Order of two Bloch levels at k = (1/2, 1/2, 0) in a body-centred tetragonal lattice with space group I4₁/amd

A particle in the infinite continuum has H = −∇² + V, with

V = −C₁ + C₂
C₁ = cos x cos z − sin y sin z
C₂ = cos 2x sin y sin z + cos x cos 2y cos z

The coordinates are the phases bᵢ·r of the conventional cell's reciprocal basis, so ∇² = ∂x² + ∂y² + 1.5∂z², with energies in units of ħ²b₁²/2m. Reciprocal vectors G = (h, j, l) have integer entries with h + j + l even, and |G|² = h² + j² + 1.5l².

At Bloch vector k = (1/2, 1/2, 0), sector A is even under (x, y, z) → (−y + π/2, −x + 3π/2, z + π/2), and odd under (−x, −y, −z). Sector B is odd under (−y + π/2, −x + 3π/2, z + π/2) and (−x, −y, −z). Bound their lowest levels, E_A and E_B, and Δ = E_B − E_A.

Bounds and percentage ranges are rounded outwards (lower limits down, upper ones up), and each term in a sum's upper bound is rounded up. Percentages, and bounds on Δ for this V, come from the printed numbers.

Term by term V ≥ −(1×2 + 1×2) = −4, and subdividing the cell proves V ≥ v = −2.83.

Sector A has symmetrized waves of kinetic energy 0.5, 2, 2.5, …, of which nine are needed.

function | kinetic energy t | mean square
f₁ = sin(x/2 + y/2) | 0.5 | 1/2
f₂ = sin(x/2 − y/2 + z) | 2 | 1/2
f₃ = sin(3x/2 + y/2 + z) − sin(x/2 + 3y/2 − z) | 4 | 1
f₄ = sin(3x/2 + y/2 − z) + sin(x/2 + 3y/2 + z) | 4 | 1
f₅ = sin(3x/2 − 3y/2 − z) | 6 | 1/2
f₆ = sin(5x/2 − y/2 + z) − sin(x/2 − 5y/2 + z) | 8 | 1
f₇ = sin(5x/2 − y/2 − z) + sin(x/2 − 5y/2 − z) | 8 | 1
f₈ = sin(5x/2 + 3y/2 + z) − sin(3x/2 + 5y/2 − z) | 10 | 1
f₉ = sin(5x/2 + 3y/2 − z) + sin(3x/2 + 5y/2 + z) | 10 | 1

C₁f₁ = −(1/2) f₂ + (1/4) f₃ + (1/4) f₄
C₂f₁ = (1/8) f₃ − (1/8) f₄ + (1/4) f₅ + (1/8) f₆ − (1/8) f₇ − (1/8) f₈ + (1/8) f₉
Vf₁ = 0.5 f₂ − 0.125 f₃ − 0.375 f₄ + 0.25 f₅ + 0.125 f₆ − 0.125 f₇ − 0.125 f₈ + 0.125 f₉

So f₁ has energy θ = 0.5, and squared couplings (after normalization) w₂ = 0.5² = 0.25, w₃ = 0.125²×2 = 0.03125, w₄ = 0.375²×2 = 0.28125, w₅ = 0.25² = 0.0625, w₆ = 0.125²×2 = 0.03125, w₇ = 0.125²×2 = 0.03125, w₈ = 0.125²×2 = 0.03125 and w₉ = 0.125²×2 = 0.03125. Orthogonal to f₁, H ≥ t + v ≥ 2 − 2.83 = −0.83. By the Schur complement, any E below −0.83 with Σ w/(t + v − E) ≤ θ − E is a lower bound. At E = −1.02 the sum is 0.25/0.19 + 0.3125/2.19 + 0.0625/4.19 + 0.0625/6.19 + 0.0625/8.19 ≤ 1.316 + 0.143 + 0.015 + 0.011 + 0.008 = 1.493, and θ − E = 1.52, so E_A ≥ −1.02. Temple's inequality gives nothing from f₁, since −0.83, the bound on the sector's second level, doesn't exceed θ. V averages 0 in f₂, so f₁ + u f₂ has energy (0.5 + u + 2 u²)/(1 + u²), and u = −0.3 gives E_A ≤ 0.35.

Sector B starts at t = 2, 2.5, 4, …, of which ten are needed.

function | t | mean square
g₁ = sin(x/2 − y/2 − z) | 2 | 1/2
g₂ = sin(3x/2 − y/2) − sin(x/2 − 3y/2) | 2.5 | 1
g₃ = sin(5x/2 + y/2) + sin(x/2 + 5y/2) | 6.5 | 1
g₄ = sin(x/2 + y/2) cos 2z | 6.5 | 1/4
g₅ = sin(5x/2 − 3y/2) + sin(3x/2 − 5y/2) | 8.5 | 1
g₆ = sin(3x/2 − y/2 + 2z) + sin(x/2 − 3y/2 + 2z) | 8.5 | 1
g₇ = sin(3x/2 − y/2 − 2z) + sin(x/2 − 3y/2 − 2z) | 8.5 | 1
g₈ = sin(3x/2 + 3y/2) cos 2z | 10.5 | 1/4
g₉ = sin(5x/2 + y/2 − 2z) − sin(x/2 + 5y/2 + 2z) | 12.5 | 1
g₁₀ = sin(5x/2 − 3y/2 − 2z) − sin(3x/2 − 5y/2 − 2z) | 14.5 | 1

C₁g₁ = (1/4) g₂ − (1/2) g₄ + (1/4) g₇
C₂g₁ = (1/8) g₂ − (1/8) g₃ + (1/8) g₅ − (1/8) g₆ + (1/4) g₈ + (1/8) g₉ − (1/8) g₁₀
Vg₁ = −0.125 g₂ − 0.125 g₃ + 0.5 g₄ + 0.125 g₅ − 0.125 g₆ − 0.25 g₇ + 0.25 g₈ + 0.125 g₉ − 0.125 g₁₀

Here θ = 2, and w₂ = 0.125²×2 = 0.03125, w₃ = 0.125²×2 = 0.03125, w₄ = 0.5²/2 = 0.125, w₅ = 0.125²×2 = 0.03125, w₆ = 0.125²×2 = 0.03125, w₇ = 0.25²×2 = 0.125, w₈ = 0.25²/2 = 0.03125, w₉ = 0.125²×2 = 0.03125 and w₁₀ = 0.125²×2 = 0.03125. E must stay below 2.5 − 2.83 = −0.33. At E = −0.35 the sum is 0.03125/0.02 + 0.15625/4.02 + 0.1875/6.02 + 0.03125/8.02 + 0.03125/10.02 + 0.03125/12.02 ≤ 1.563 + 0.039 + 0.032 + 0.004 + 0.004 + 0.003 = 1.645, and θ − E = 2.35, so E_B ≥ −0.35. Temple fails, as −0.33 ≤ θ. V averages 0 in g₂, so g₁ + u g₂ has energy (2 − 0.5 u + 5 u²)/(1 + 2 u²), and u = 0.22 gives E_B ≤ 1.95.

So far −0.7 ≤ Δ ≤ 2.97, which leaves the order open. Now let P project on a sector's n functions of least kinetic energy, listed above or not. Ritz's upper bound ignores the rest. Schur's lower bound keeps the couplings to them, but lowers V to −2.83 among them. Aronszajn's lowers W = V + 2.83 ≥ 0 to WP(PWP)⁻¹PW, and also bounds the second level, which Temple's inequality needs.

sector | n | Ritz (upper) | Schur | Aronszajn | Temple | (upper − best lower)/splitting | time
A | 1 | 0.50 | −1.02 | −0.93 | no bound | 86% | 4 ms
A | 3 | 0.34 | −0.01 | 0.04 | −0.40 | 18% | 4 ms
A | 7 | 0.236 | 0.189 | 0.193 | 0.071 | 2.6% | 4 ms
A | 16 | 0.2070 | 0.2029 | 0.2031 | 0.1823 | 0.23% | 4 ms
A | 37 | 0.20395 | 0.20382 | 0.20382 | 0.20239 | 0.0078% | 7 ms
A | 85 | 0.20383462 | 0.20383423 | 0.20383423 | 0.20382613 | 2.3×10⁻⁵% | 18 ms
B | 1 | 2.00 | −0.35 | −0.34 | no bound | 141% | 2 ms
B | 4 | 1.95 | 1.79 | 1.80 | 0.81 | 9.0% | 2 ms
B | 9 | 1.906 | 1.846 | 1.849 | 1.381 | 3.4% | 4 ms
B | 22 | 1.8722 | 1.8680 | 1.8680 | 1.7973 | 0.25% | 6 ms
B | 51 | 1.868867 | 1.868833 | 1.868833 | 1.867550 | 0.0020% | 11 ms

Hence 1.66499838 ≤ Δ ≤ 1.66503277, and A is lower. Among all the levels at this k (uncertified), E_A is shared by bands 1 and 2 and E_B is shared by bands 5 and 6.

First-order perturbation theory gives Δ = 1.5. Second order gives 0.5 − 0.25/1.5 − 0.3125/3.5 − 0.0625/5.5 − 0.0625/7.5 − 0.0625/9.5 ≈ 0.21777 for A, which is provably too high, by about 0.84% of |Δ|. For B it gives 2 − 0.03125/0.5 − 0.15625/4.5 − 0.1875/6.5 − 0.03125/8.5 − 0.03125/10.5 − 0.03125/12.5 ≈ 1.86478, which is provably too low, by 0.24% to 0.25% of |Δ|.

With λV in place of V, the two unrounded second-order sums predict Δ ≈ 1.5 + 0.147 λ².

λ | predicted | certified Δ
−1 | 1.65 | [1.66, 1.67]
0.25 | 1.51 | [1.50, 1.51]
0.5 | 1.54 | [1.53, 1.54]
1 | 1.65 | [1.66, 1.67]
2 | 2.09 | [2.21, 2.22]
4 | 3.85 | [3.83, 3.84]